Is there a gap in a qutrit chain with the moves 02 ↔ 20 and 12 ↔ 21?

Each site of an infinite chain has the states |0⟩, |1⟩, |2⟩, and H = Σhᵢ, where hᵢ acts on 2 consecutive sites as P₁ + 2P₂ + P₃, with orthogonal projectors on
P₁: 2|02⟩ − 3|20⟩
P₂: 2|12⟩ − |21⟩
P₃: the span of |00⟩, |10⟩, |11⟩
Bound Δ, the infimum of the positive spectrum over all finite defects and domain walls between zero-energy states.

All bounds are rounded outwards (lower ones down, upper ones up). The percentage after “at least” comes from the printed bounds, and is rounded down.

The moves conserve the counts N(1) and N(2). Up to period 3, the repeating pattern on which no term acts is 2.

Upper bounds. H maps a finite defect in such patterns only to other shapes and positions of it, and any positive level among these is at least Δ (z is the Bloch phase per step, tried at ±1). A search of hundreds of defects for low levels gave these examples:
- …222 1 222… only hops, in steps of 1. On it 5H = 10 − 4z − 4z⁻¹. At z = 1 this is 2/5.
- …222 0 222… only hops, in steps of 1. On it 13H = 13 − 6z − 6z⁻¹. At z = 1 this is 1/13.

On 3 sites, h₁+h₂ splits the strings on which it acts into connected classes:
000 (and 3 more with this spectrum): 2
001 (and 3 more with this spectrum): 1
002 020 200: [[17,−6,0], [−6,13,−6], [0,−6,22]]/13, eigenvalues 7/13, 19/13, 2
012 021 201: [[104,−52,0], [−52,46,−30], [0,−30,45]]/65, characteristic polynomial x(65x² − 195x + 122), eigenvalues 0, 0.889, 2.11
022 202 220: [[4,−6,0], [−6,13,−6], [0,−6,9]]/13, eigenvalues 0, 7/13, 19/13
102 120 210: [[85,−30,0], [−30,149,−52], [0,−52,91]]/65, characteristic polynomial 65x³ − 325x² + 467x − 199, eigenvalues 0.802, 1.33, 2.87
112 121 211: [[13,−4,0], [−4,10,−4], [0,−4,7]]/5, characteristic polynomial (x − 2)(25x² − 100x + 59), eigenvalues (10 − √41)/5, 2, (10 + √41)/5
122 212 221: [[8,−4,0], [−4,10,−4], [0,−4,2]]/5, eigenvalues 0, 6/5, 14/5

Lower bounds. Let εₘ be the least nonzero level of m consecutive terms with open ends. Terms more than 1 apart commute, so their products are ≥ 0, and ‖h‖ ≤ 2. Squaring the block and adding its translates, as Knabe did, then gives Δ ≥ (mεₘ − 2)/(m − 1), which no length below makes positive. A semidefinite program also finds a γ for which H² − γH splits into positive m-term pieces and positive distant products, so Δ ≥ γ.
m | largest matrix | εₘ ≥ | in the class of | unknowns in the program | γ | seconds
2 | 3 | 7/13 | 002 | 5 | 0.0769230 | 0.03
3 | 6 | 0.3472 | 0022 | – | not run | 0.01
4 | 10 | 0.2532 | 00222 | – | not run | 0.03
5 | 20 | 0.2005 | 002222 | – | not run | 0.05
6 | 35 | 0.1683 | 0022222 | – | not run | 0.1
7 | 70 | 0.1471 | 00222222 | – | not run | 0.3

A short certificate, checked exactly, is M = {h₁,h₂} + ΣᵢΣ_P aᵢ(P) g(P) Pᵢ ≥ 0, where h = Σg(P) P:
projector | g | a₁, a₂ | g − Σa
P₁ | 1 | 6/13, 6/13 | 1/13
P₂ | 2 | 4/3, 23/39 | 1/13
P₃ | 1 | 1/2, 11/26 | 1/13
The anticommutators have total weight 1 at distance 1, as in H², and farther terms commute and have products ≥ 0. So the translates of M add up to at most H² − (1/13)H, and Δ ≥ 1/13. On each class of connected states on which a term acts, M is
000 (and 3 more with this spectrum): 38/13
001 (and 1 more with this spectrum): 1/2
002 020 200: [[425,−276,72], [−276,300,−336], [72,−336,719]]/338, eigenvalues 0.00471, 1.36, 2.90
010 (and 1 more with this spectrum): 11/26
012 021 201: [[2392,−1820,936], [−1820,1582,−1008], [936,−1008,810]]/2535, eigenvalues 0, 0.162, 1.72
022 202 220: [[24,−60,36], [−60,150,−90], [36,−90,54]]/169, eigenvalues 0 (×2), 228/169
102 120 210: eigenvalues 0.194, 1.06, 6.42
112 121 211: [[9055,−4976,1248], [−4976,7116,−4264], [1248,−4264,3425]]/1950, eigenvalues 0.0938, 2.55, 7.41
122 212 221: [[2080,−2288,624], [−2288,2688,−772], [624,−772,230]]/975, eigenvalues 0, 0.0978, 5.03

The certificate meets the last defect's level, so Δ = 1/13 exactly. The level ε₇ exceeds Δ by at least 91%.